Boundary terms in a cluster bound for the Hubbard model on the stacked Lieb lattice at n = 4/9

Spin-½ electrons move on an infinite three-dimensional lattice with sites A, B and C in each cell. Each cell's bonds, with the far end's cell offset in brackets, are of three types:
  α: A–B, A–C, B–A(1,0,0), C–A(0,1,0), with t = 1
  β (between layers): A–A(0,0,1), with t = 0.25
  γ (between layers): B–B(0,0,1), C–C(0,0,1), with t = 0.25
Coordination numbers are 6 for A, and 4 for B and C.

  H = −Σ_bonds t T_ij + Σ_sites U d_i,

with T_ij = Σ_σ (c†_iσ c_jσ + h.c.), n_i = n_i↑ + n_i↓ and d_i = n_i↑ n_i↓. Here U = 6. There are n = 4/9 electrons per site, or 4/3 per cell, and e is the ground-state energy per site.

Take the cluster A000 B000 A001 B001 B002, with sites numbered 1 to 5 in that order. Sites are named by position, so B100 is site B of cell (1,0,0). Which equalities between the means of equivalent operators raise its lower bound on e most, starting from equal weights?

Bounds are rounded outwards (lower ones down, upper ones up). Gaps and percentages come from the printed numbers.

Averaging a ground state over the lattice's symmetries keeps its energy and gives equivalent terms equal means. The equivalent sites are B ~ C. So if a cluster operator h has the same total coefficient, for each type of term, as one cell of H − μ Σ n_i, then 3e − (4/3)μ = ⟨h⟩, which is at least the lowest level λ of h over all sectors of particle number and Sᶻ. Each bound has its own best μ, and a cluster's means refer to a mixture of the lowest states of h with the right density. The cluster has the bonds α 12 34, β 13, γ 24 45. Equal weights give
  h = −2(T_12 + T_34) − 0.25(T_13 + T_24 + T_45) + 3(d_1 + d_3) + 4(d_2 + d_4 + d_5) − μ[0.5(n_1 + n_3) + (2/3)(n_2 + n_4 + n_5)],
and e ≥ −1.4638 at μ ≈ −1.28. The largest sector has 100 states. Some of the means that should agree are (uncertified)
  d_2 0.020, d_4 0.024, d_5 0.00001;
  T_12 1.105, T_34 1.124;
  T_24 0.507, T_45 0.172;
  n_2 0.532, n_4 0.547, n_5 0.016.

Upper bounds come from trial states. Uncorrelated sites, filled at random so as to minimize just the on-site terms, have energy 0. A Hartree–Fock state in a doubled cell (local spins up to 0.21, a net spin of 0.05 per site, densities that differ by up to 0.17 on equivalent sites) gives e ≤ −0.7117. Separate rods holding 11/21 of the bonds, in matrix-product states of bond dimension 120, give e ≤ −0.7706. A gap is the distance from a lower bound to −0.7706, relative to the energy 0.7706 gained over the uncorrelated sites.

If operators F and G are equivalent in the lattice, a multiple of F − G may be added to h, and the best one forces ⟨F⟩ = ⟨G⟩. We write S_i for the spin at i, X_ij = Σ_σ (c†_iσ c_jσ + h.c.) n_i,−σ, Y_ij = Σ_σ (c†_iσ c_jσ + h.c.)(n_i,−σ − n_j,−σ)² and S_ij = ½ c†_i σ c_j + h.c. (σ being the Pauli matrices). For the five types of operator whose means disagree most, among simple ones on up to three orbitals, imposing just the most violated relation gives
  n_4 T_12 − n_5 T_34, with mean 0.556: e ≥ −1.3662;
  n_4 − n_5, with mean 0.531: e ≥ −1.3478;
  T_14 − T_35, with mean 0.361: e ≥ −1.4508;
  T_24 − T_45, with mean 0.335: e ≥ −1.4512;
  n_1 n_4 − n_3 n_5, with mean 0.301: e ≥ −1.3951.
Each step below makes such trials and keeps the best, reoptimizing all coefficients. An arrow is a translation, and ~ another symmetry.
step | F | G | their sites | ⟨F⟩, ⟨G⟩ before | both after | lower bound | its rise as a share of the starting gap
1 | n_4 | n_5 | B001 → B002 | 0.547, 0.016 | 0.316 | −1.3478 | 17%
2 | T_12 | T_34 | A000 B000 → A001 B001 | 1.047, 0.865 | 0.942 | −1.3356 | 1.8%
3 | Y_23 | Y_35 | B000 A001 ~ A001 B002 | 0.269, 0.080 | 0.182 | −1.3295 | 0.9%
4 | n_2 T_34 | n_5 T_34 | B000 A001 B001 ~ B002 A001 B001 | 0.369, 0.284 | 0.312 | −1.3219 | 1.1%
5 | S_5·S_23 | S_2·S_35 | B002 B000 A001 ~ B000 A001 B002 | −0.024, −0.059 | −0.039 | −1.3197 | 0.3%
6 | n_1 T_23 | n_3 T_14 | A000 B000 A001 ~ A001 A000 B001 | 0.211, 0.164 | 0.189 | −1.3180 | 0.2%
7 | T_24 | T_45 | B000 B001 → B001 B002 | 0.406, 0.326 | 0.381 | −1.3165 | 0.2%
8 | Y_34 | Y_12 | A001 B001 → A000 B000 | 0.104, 0.074 | 0.091 | −1.3156 | 0.1%
9 | X_14 | X_32 | A000 B001 ~ A001 B000 | 0.133, 0.091 | 0.109 | −1.3136 | 0.3%
10 | n_5 S_2·S_3 | n_2 S_3·S_5 | B002 B000 A001 ~ B000 A001 B002 | −0.010, −0.046 | −0.031 | −1.3121 | 0.2%
11 | S_3·S_5 | S_2·S_3 | A001 B002 ~ B000 A001 | −0.109, −0.130 | −0.112 | −1.3116 | 0.1%
12 | n_2 T_14 | n_4 T_35 | B000 A000 B001 → B001 A001 B002 | 0.102, 0.086 | 0.097 | −1.3112 | 0.1%

At step 2 the largest mismatch, 0.324 between T_23 and T_35, would have gained 0.0048, against 0.0122 for the one kept. Steps 3, 4, 5, 6, 8, 9, 10, 11 and 12 bring in operators that h did not contain. Rounded to three decimals, the final certificate, at μ = −2.266, adds to h
  0.697(n_4 − n_5) − 0.147(T_12 − T_34) + 0.293(Y_23 − Y_35) + 0.645(n_2 T_34 − n_5 T_34) + 0.51(S_5·S_23 − S_2·S_35) + 0.198(n_1 T_23 − n_3 T_14) + 0.062(T_24 − T_45) + 0.338(Y_34 − Y_12) + 0.278(X_14 − X_32) + 0.548(n_5 S_2·S_3 − n_2 S_3·S_5) + 0.194(S_3·S_5 − S_2·S_3) + 0.164(n_2 T_14 − n_4 T_35).
With 0, 1, 2, … electrons the lowest levels are about 0.00, −0.913, −0.914, −0.912, −0.53, 1.11, 4.82, 10.30, 16.41, 24.03, 31.60. The proved minimum gives e ≥ [−0.9137 − 2.266 × 4/3]/3 ≥ −1.3117. A separate certificate, not shown, has less rounded coefficients, and its own minimum over all particle numbers gives −1.3112.

Optimizing the weights of H's terms imposes 8 relations and gives −1.3215. Whole families, with P_ij = c†_i↑ c†_i↓ c_j↓ c_j↑ + h.c. and R_kij = c†_k↑ c†_k↓ (c_i↓ c_j↑ + c_j↓ c_i↑) + h.c., add to that:
family | more relations | lower bound | share of that gap closed
+ S_k·S_ij | 11 | −1.3139 | 1.4%
+ n_k T_ij | 11 | −1.3148 | 1.2%
+ R_kij | 11 | −1.3149 | 1.2%
+ X_ij | 11 | −1.3149 | 1.2%
+ Y_ij | 4 | −1.3188 | 0.5%
+ S_i·S_j | 4 | −1.3203 | 0.2%
+ n_i n_j | 4 | −1.3205 | 0.2%
+ n_k S_i·S_j | 11 | −1.3207 | 0.1%
+ n_i d_j | 11 | −1.3207 | 0.1%
+ T_ij | 2 | −1.3207 | 0.1%
+ n_k n_i n_j | 3 | −1.3211 | 0.1%
+ P_ij | 4 | −1.3211 | 0.1%
+ the families on up to two orbitals together | 44 | −1.3132 | 1.5%
+ the families on up to three orbitals together | 113 | −1.3062 | 2.8%
The first eight families' largest mismatches at the optimized weights are S_5·S_34 −0.138 against S_2·S_34 −0.217; n_2 T_14 0.104 against n_4 T_35 0.065; R_124 0.094 against R_345 0.060; X_14 0.120 against X_35 0.077; Y_23 0.180 against Y_35 0.133; S_3·S_5 −0.088 against S_2·S_3 −0.139; n_2 n_4 0.127 against n_4 n_5 0.121; n_2 S_3·S_5 −0.026 against n_5 S_2·S_3 −0.037.
The families d_k T_ij, d_i d_j and d_k S_i·S_j, with 26 relations in all, gain next to nothing alone and have no row. The last row took 5 s from a warm start, and the twelve chosen relations reach 97% of its gain over their starting point.

The gap 0.5356 of the best bound splits among the terms of H by the difference of their uncertified means:
term | coefficient per site | mean in the bound | in the best trial state | part of the gap
d_i on A | 2 | 0.0121 | 0.0265 | 0.029
d_i on B and C | 4 | 0.0036 | 0.0066 | 0.012
T_ij on α bonds | −4/3 | 0.9308 | 0.6375 | 0.391
T_ij on β bonds | −1/12 | 0.5417 | 0.0000 | 0.045
T_ij on γ bonds | −1/6 | 0.3518 | 0.0000 | 0.059

Result: −1.3062 ≤ e ≤ −0.7706, a gap of 70%. The lower bound comes from adding the families on up to three orbitals together, by a separate certificate that is not shown. The best mean-field energy found, −0.7117, is too high by 0.0589 to 0.5945.